An exciton screened by a two-dimensional electron gas

Static Thomas–Fermi screening with length r₀ = 30 gives v = 1/r − ∫₀^∞ e^(−t) dt/√(r² + 900t²). In excitonic units the relative motion in the continuum plane has H = −½∇² + V, with V = −v. Enclose E, the lowest level with angular momentum m = 1.

Bounds are rounded outwards (lower ones down, upper ones up), and coefficients so as to raise the parabola. Gaps and percentages come from the printed numbers.

On radial functions, with measure r dr, H = −½(d²/dr² + (1/r)d/dr) + 0.5/r² + V. Near 0, v ≈ 1/r − (1/30) ln(33.69/r), and far out v ≈ 900/r³ − 7290000/r⁵. Since V ≥ −1/r, the Coulomb level with no nodes, n = 3/2, gives E ≥ −1²/(2·1.5²) = −2/9. V is concave in r², so it lies below the parabola −0.2343 + 0.004156r² that touches at r = 4.7. Its frequency is ω = √0.008312, so E ≤ −0.2343 + 2ω ≤ −0.0519.

The positive function ψ = r (r + 6.1)^(−0.915) exp(−(31/60)r) has
  Hψ/ψ = V − 961/7200 + 1/r − 0.69775/(r + 6.1) − 0.8761125/(r + 6.1)².
Interval arithmetic shows that this exceeds −0.138 everywhere, so by Barta's theorem E does too.
Some values, each from the unrounded v:
r | r·v | V | parabola | Hψ/ψ
0.1 | 0.981 | −9.81 | −0.234 | −0.0747
0.3 | 0.953 | −3.18 | −0.234 | −0.106
0.8 | 0.900 | −1.12 | −0.232 | −0.127
2 | 0.808 | −0.404 | −0.218 | −0.137
3 | 0.749 | −0.250 | −0.197 | −0.137
5 | 0.658 | −0.132 | −0.130 | −0.135
8 | 0.558 | −0.0697 | 0.0317 | −0.132
20 | 0.338 | −0.0169 | 1.43 | −0.128

Temple's E ≥ ⟨H⟩ − variance/(ρ − ⟨H⟩) needs a floor ρ under all but one level of m = 1. Counting nodes in a staircase below V gives ρ = −0.028. The trial φ = r (1 − (1/150)r)exp(−0.66r) has Hφ = r (−833/3750 + 0.001452r)exp(−0.66r) + (V + 1/r)φ, so ⟨H⟩ ≈ 0.2223 − 0.3566 = −0.1343, the first term being kinetic, with variance 2.72e-4. Subtracting 2.72e-4/0.106 gives E ≥ −0.1369.

Lehmann's and Ritz's bounds from r (1 + (α − 2/3)r)exp(−αr), with a geometric sequence of α chosen afresh in each row. The moments (uncertified) are Ritz's, and the variance is that of the mixture with the highest Temple bound. Gaps are relative to the binding at the best upper bound.
functions | first α | ratio | ⟨r⟩ | ⟨v⟩ | variance | lower | upper | gap/binding | seconds, given the α
1 | 0.66 | – | 3.00 | 0.357 | 2.7e-4 | −0.1369 | −0.1342 | 0.020 | 0.01
2 | 0.63 | 1.2 | 3.25 | 0.326 | 7.5e-6 | −0.135495 | −0.135429 | 4.9e-4 | 0.01
3 | 0.54 | 1.3 | 3.27 | 0.326 | 1.7e-6 | −0.135472 | −0.135456 | 1.2e-4 | 0.01
5 | 0.5 | 1.3 | 3.27 | 0.326 | 1.4e-7 | −0.1354586 | −0.1354572 | 1.0e-5 | 0.01
8 | 0.4 | 1.3 | 3.27 | 0.326 | 9.4e-9 | −0.135457435 | −0.135457347 | 6.5e-7 | 0.03

So −0.135457435 ≤ E ≤ −0.135457347. Half of the variance comes from r < 1.6 with one function, and from r < 0.16 with 8. Relative to the binding energy, the earlier lower bounds fall short of the best upper one by 64% (Coulomb) and 1.9% (Barta).

Varying r₀:
r₀ | parabola | lower | upper
10.5 | −0.0074 | −0.06595 | −0.06594
21 | −0.0365 | −0.11425 | −0.11424
30 | −0.0519 | −0.13546 | −0.13545
42 | −0.0651 | −0.15259 | −0.15258
84 | −0.087 | −0.17939 | −0.17938